Three charges in a plane, odd under reflection: from a local energy fitted at a few configurations to a proof

Particles 1, 2 and 3 move in the xy plane with masses 1, 1 and 4 and charges −1, −1 and 4, and their centre of mass is at rest. The distances of 1 and 2 from 3 are a and b, and from each other u. Throughout, ∇² stands for Σ∇ᵢ²/mᵢ and ∇f·∇g for Σ∇ᵢf·∇ᵢg/mᵢ, summed over the moving particles. E is the lowest level with orbital angular momentum 0 whose spatial wave function is odd under y → −y. In units with ħ = 1, in which the Coulomb energy of unit charges at unit distance is 1,
  H = −∇²/2 + V, with V = −4/a − 4/b + 1/u.
A large variational calculation gives E ≈ −4.83296 (computed), and the continuum for this symmetry starts at −128/45 (the symmetry rules out s orbitals). The task is to prove a lower bound without a basis set.

The configurations are |a − b| ≤ u ≤ a + b. The cosines of the triangle's angles at 1, 2 and 3 are c₁ = (a² + u² − b²)/(2au), c₂ = (b² + u² − a²)/(2bu) and c = (a² + b² − u²)/(2ab). The Cartesian coordinates x₁, y₁, x₂, y₂ are measured from 3. The lowest state is unique and has no nodes beyond those that its symmetry forces, so it is χ times a function of a, b and u that is symmetric in a and b, where χ = x₁y₂ − y₁x₂. As ∇²χ = 0, ∇²(χf) = χΔf, where Δf = ∇²f + 2∇χ·∇f/χ. Then
  |∇a|² = 5/4, |∇b|² = 5/4, |∇u|² = 2, ∇a·∇b = c/4, ∇a·∇u = c₁, ∇b·∇u = c₂, Δa = 15/(4a), Δb = 15/(4b), Δu = 6/u.

The local energy of φ = χ exp(−S) is
  W = Hφ/φ = V + ΔS/2 − |∇S|²/2.
For any state ψ of this form, integration by parts gives ⟨ψ|H − W|ψ⟩ = ∫|∇ψ − ψ∇φ/φ|²/2 ≥ 0, so E ≥ inf W (Barta's inequality). Here S must be finite inside the region. It may have cusps, but no kink across a surface, which would add a delta function to W. It is easy to choose the coefficients that maximize the lowest W on a sample of configurations, but that proves nothing, since the optimum tends to push W down wherever it is not sampled. So minimize W numerically to find a counterexample, a simple configuration where W is lower, add it to the sample, and optimize again. The coefficients are rounded one at a time, optimizing the rest again. Rounding can lower W a little. The final bound is a round number just below inf W, and its gap to E comes from the printed numbers. Where W can diverge, the constraint is that its leading coefficient is not negative. Limits are for ε → 0⁺.

Take S = α(a + b) + βu + γ(ln(3 + a) + ln(3 + b)) + δu²/(2 + u) + η ln(1 + a² + b²), for which
  ∂S/∂a = α + 2ηa/(1 + a² + b²) + γ/(3 + a),
  ∂S/∂b = α + 2ηb/(1 + a² + b²) + γ/(3 + b),
  ∂S/∂u = β + 2δu/(2 + u) − δu²/(2 + u)²,
  ΔS = 15α/(4a) + 15α/(4b) + 6β/u + 20η/(1 + a² + b²) − 5ηa²/(1 + a² + b²)² − 5ηb²/(1 + a² + b²)² − 2ηabc/(1 + a² + b²)² + 16δ/(2 + u) − 14δu/(2 + u)² + 4δu²/(2 + u)³ + 15γ/(4a(3 + a)) − 5γ/(4(3 + a)²) + 15γ/(4b(3 + b)) − 5γ/(4(3 + b)²).
The last three terms of S were picked by scanning about 20 simple ones, with constants sized from the variational wave function. That scan already optimized S over all configurations, and proved E ≥ −5.021 with
  S = 1.02(a + b) − 0.27u + 3.9(ln(3 + a) + ln(3 + b)) + 0.7u²/(2 + u) − 0.23 ln(1 + a² + b²).
Here the coefficients are found again from a sample, and the known optimum's gap to E sets how finely to round, and when to stop.

Begin with a sample of typical configurations, drawn at random from the variational wave function and moved to the nearest points of a coarse grid:
  a = 1.5, b = 1, u = 2 (104° apart as seen from 3): W ≈ −6.17 + 3.13α + 1.5β + 0.677γ + 1.25δ + 1.92η − (1.09α + 0.717β + 0.257γ + 0.538δ + 0.641η)² − (0.697β − 0.00187γ + 0.523δ + 0.0158η)² − (0.0158γ − 0.134η)²
  a = 0.95, b = 0.85, u = 1.6 (125° apart as seen from 3): W ≈ −8.2914 + 4.1796α + 1.875β + 0.9904γ + 1.4678δ + 3.2878η − (1.0513α + 0.84481β + 0.26961γ + 0.58406δ + 0.7209η)² − (0.53507β − 0.000080851γ + 0.36993δ + 0.0009368η)² − (0.0038821γ − 0.04498η)²
  a = 0.5, b = 0.5, u = 1 (in line on opposite sides of 3): W ≈ −15 + 7.5α + 3β + 2.0408γ + 1.963δ + 6.2222η − (α + β + 0.28571γ + 0.55556δ + 0.66667η)²
  a = 1.125, b = 0.625, u = 0.75 (39° apart as seen from 3): W ≈ −8.6222 + 4.6667α + 4β + 1.1473γ + 2.269δ + 3.1003η − (1.2019α + 0.21572β + 0.31145γ + 0.10162δ + 0.79181η)² − (0.97646β − 0.010146γ + 0.45998δ + 0.11424η)² − (0.01386γ − 0.15605η)²
  a = 0.325, b = 0.225, u = 0.35 (77° apart as seen from 3): W ≈ −27.2283 + 14.1026α + 8.57143β + 4.20246γ + 2.97949δ + 8.34384η − (1.14354α + 0.528529β + 0.349255γ + 0.14571δ + 0.543956η)² − (0.848915β − 0.000965746γ + 0.234038δ + 0.0179128η)² − (0.00499904γ − 0.0927227η)²
  a = 2.1, b = 0.6, u = 2.5 (126° apart as seen from 3): W ≈ −8.1714 + 4.0179α + 1.2β + 0.97087γ + 1.0508δ + 1.3971η − (1.0503α + 0.81608β + 0.24885γ + 0.65488δ + 0.49148η)² − (0.57794β − 0.008751γ + 0.46378δ + 0.055691η)² − (0.047479γ − 0.30216η)²

Round 1. The best coefficients for the sample are about η = −0.032, δ = −1.8, γ = −9.2, β = 1.154 and α = 4.445, and the lowest W in it is then −4.508. That is above the computed E, so W must be lower somewhere else.
A counterexample is a = 1 + ε, b = ε, u = 1 (particle 2 at 3, in line on the same side of 3), where
  εW → 15α/8 + 5γ/8 − 4.
With these coefficients that is −1.4, so W → −∞. Add it to the sample.

Round 2. The best coefficients for the sample are about η = −0.26, δ = 0.016, γ = 0.75, β = 0.085 and α = 1.884, and the lowest W in it is then −4.750. That is above the computed E, so W must be lower somewhere else.
A counterexample is a = 1/ε + 1, b = 1, u = 1/ε (particle 1 far away, in line on the same side of 3), where
  W tends to about −4 + 1.875α + 0.4297γ − (1.225α + 0.1531γ)² − (β − 0.125γ + δ)².
With these coefficients that is −6.01. Add it to the sample.

Round 3. The best coefficients for the sample are about η = −0.16, δ = 0.074, γ = 2.1, β = 0.068 and α = 1.434, and the lowest W in it is then −4.753. That is above the computed E, so W must be lower somewhere else.
A counterexample is a = 1.02, b = 0.02, u = 1 (in line on the same side of 3), where
  W ≈ −202.92 + 95.588α + 3β + 31.393γ + 1.963δ + 4.2704η − (1.2247α + 0.3551γ + 0.62413η)² − (β − 0.041185γ + 0.55556δ + 0.49η)².
With these coefficients that is −6.03. Add it to the sample.

Round 4. The best coefficients for the sample are about η = −0.18, δ = 0.13, γ = 2.13, β = 0.032 and α = 1.44, and the lowest W in it is then −4.763. That is above the computed E, so W must be lower somewhere else.
A counterexample is a = 1.1, b = 0.1, u = 1 (in line on the same side of 3), where
  W ≈ −42.6364 + 20.4545α + 3β + 6.36191γ + 1.96296δ + 3.86332η − (1.22474α + 0.346899γ + 0.662024η)² − (β − 0.0393391γ + 0.555556δ + 0.45045η)².
With these coefficients that is −5.659. Add it to the sample.

Round 5. The best coefficients for the sample are about η = −0.27, δ = 0.42, γ = 2.33, β = −0.15 and α = 1.44, and the lowest W in it is then −4.795. That is above the computed E, so W must be lower somewhere else.
A counterexample is a = 3.5, b = 0.5, u = 3 (in line on the same side of 3), where
  W ≈ −8.8095 + 4.2857α + β + 1.088γ + 0.904δ + 0.55967η − (1.2247α + 0.26917γ + 0.36289η)² − (β − 0.065934γ + 0.84δ + 0.22222η)².
With these coefficients that is −5.282. Add it to the sample.

Round 6. The best coefficients for the sample are about η = −0.14, δ = 0.71, γ = 4.03, β = −0.32 and α = 0.88, and the lowest W in it is then −4.874.
A counterexample is a = 0.5, b = 0.2, u = 0.3 (in line on the same side of 3), where
  W ≈ −24.67 + 13.13α + 10β + 3.889γ + 3.096δ + 7.256η − (1.225α + 0.3663γ + 0.6646η)² − (β − 0.01339γ + 0.2439δ + 0.2326η)².
With these coefficients that is −5.573. Add it to the sample.

Round 7. The best coefficients for the sample are about η = −0.034, δ = 0.59, γ = 4.5, β = −0.24 and α = 0.72, and the lowest W in it is then −4.887.
A counterexample is a = 1.2, b = 0.2, u = 1 (in line on the same side of 3), where
  W ≈ −22.3333 + 10.9375α + 3β + 3.20525γ + 1.96296δ + 3.39165η − (1.22474α + 0.337169γ + 0.691388η)² − (β − 0.0372024γ + 0.555556δ + 0.403226η)².
With these coefficients that is −5.364. Add it to the sample.

Round 8. The best coefficients for the sample are about η = −0.17, δ = 0.64, γ = 4.2, β = −0.277 and α = 0.91, and the lowest W in it is then −4.914.
A counterexample is a = 1.3, b = 0.3, u = 1 (in line on the same side of 3), where
  W ≈ −15.4103 + 7.69231α + 3β + 2.13817γ + 1.96296δ + 2.97086η − (1.22474α + 0.32798γ + 0.704889η)² − (β − 0.0352361γ + 0.555556δ + 0.359712η)².
With these coefficients that is −5.154. Add it to the sample.

Round 9. The best coefficients for the sample are about η = −0.32, δ = 0.67, γ = 3.9, β = −0.3 and α = 1.101, and the lowest W in it is then −4.945.
A counterexample is a = 0.6, b = 0.3, u = 0.3 (in line on the same side of 3), where
  W ≈ −16.667 + 9.375α + 10β + 2.6564γ + 3.0961δ + 6.2759η − (1.2247α + 0.35567γ + 0.76019η)² − (β − 0.012626γ + 0.24386δ + 0.2069η)².
With these coefficients that is −5.194. Add it to the sample.

Round 10. The best coefficients for the sample are about η = −0.34, δ = 0.58, γ = 3.8, β = −0.24 and α = 1.12, and the lowest W in it is then −4.952.
A counterexample is a = 0.6, b = 0.6, u = 0.7 (71° apart as seen from 3), where
  W ≈ −11.905 + 6.25α + 4.2857β + 1.6397γ + 2.3406δ + 5.1666η − (1.1532α + 0.50584β + 0.32033γ + 0.22829δ + 0.80456η)² − (0.86263β + 0.38931δ)².
With these coefficients that is −5.148. Add it to the sample.

Round 11. The best coefficients for the sample are about η = −0.26, δ = 0.68, γ = 3.4, β = −0.26 and α = 1.168, and the lowest W in it is then −4.965.
A counterexample is a = 3.4, b = 0.6, u = 3.4 (85° apart as seen from 3), where
  W ≈ −7.549 + 3.6765α + 0.88235β + 0.89074γ + 0.81212δ + 0.59439η − (1.1279α + 0.47553β + 0.24476γ + 0.4103δ + 0.34918η)² − (0.8797β − 0.030952γ + 0.75903δ + 0.11039η)² − (0.059799γ − 0.21328η)².
With these coefficients that is −5.051. Add it to the sample.

Round 12. The best coefficients for the sample are about η = −0.23, δ = 0.53, γ = 3.8, β = −0.175 and α = 1.07, and the lowest W in it is then −4.978.
A counterexample is a = 0.7, b = 0.7, u = 1 (91° apart as seen from 3), where
  W ≈ −10.429 + 5.3571α + 3β + 1.3566γ + 1.963δ + 4.4281η − (1.1157α + 0.64018β + 0.30155γ + 0.35566δ + 0.78891η)² − (0.76822β + 0.42679δ)².
With these coefficients that is −5.047. Add it to the sample.

Round 13. The best coefficients for the sample are about η = −0.18, δ = 0.74, γ = 4.2, β = −0.3 and α = 0.924, and the lowest W in it is then −4.991.
A counterexample is a = 0.8, b = 0.3, u = 0.5 (in line on the same side of 3), where
  W ≈ −16.3333 + 8.59375α + 6β + 2.41004γ + 2.672δ + 5.09038η − (1.22474α + 0.346718γ + 0.77874η)² − (β − 0.0199362γ + 0.36δ + 0.289017η)².
With these coefficients that is −5.029. Add it to the sample.

Round 14. The best coefficients for the sample are about η = −0.18, δ = 0.71, γ = 4.1, β = −0.28 and α = 0.951, and the lowest W in it is then −4.995.
No configuration is much lower now. With S = 0.951(a + b) − 0.28u + 4.1(ln(3 + a) + ln(3 + b)) + 0.71u²/(2 + u) − 0.18 ln(1 + a² + b²), the inequality W ≥ −5.04, with its denominators cleared, was verified rigorously for all configurations by Bernstein subdivision. That proves E ≥ −5.04, which leaves a gap of 0.21 to the computed E. This bound is worse than the −5.021 that the scan had already proved. Without rounding, the lowest W in the sample could reach −4.991 (computed). So no coefficients can give more than about that, and the rest of the gap needs more terms.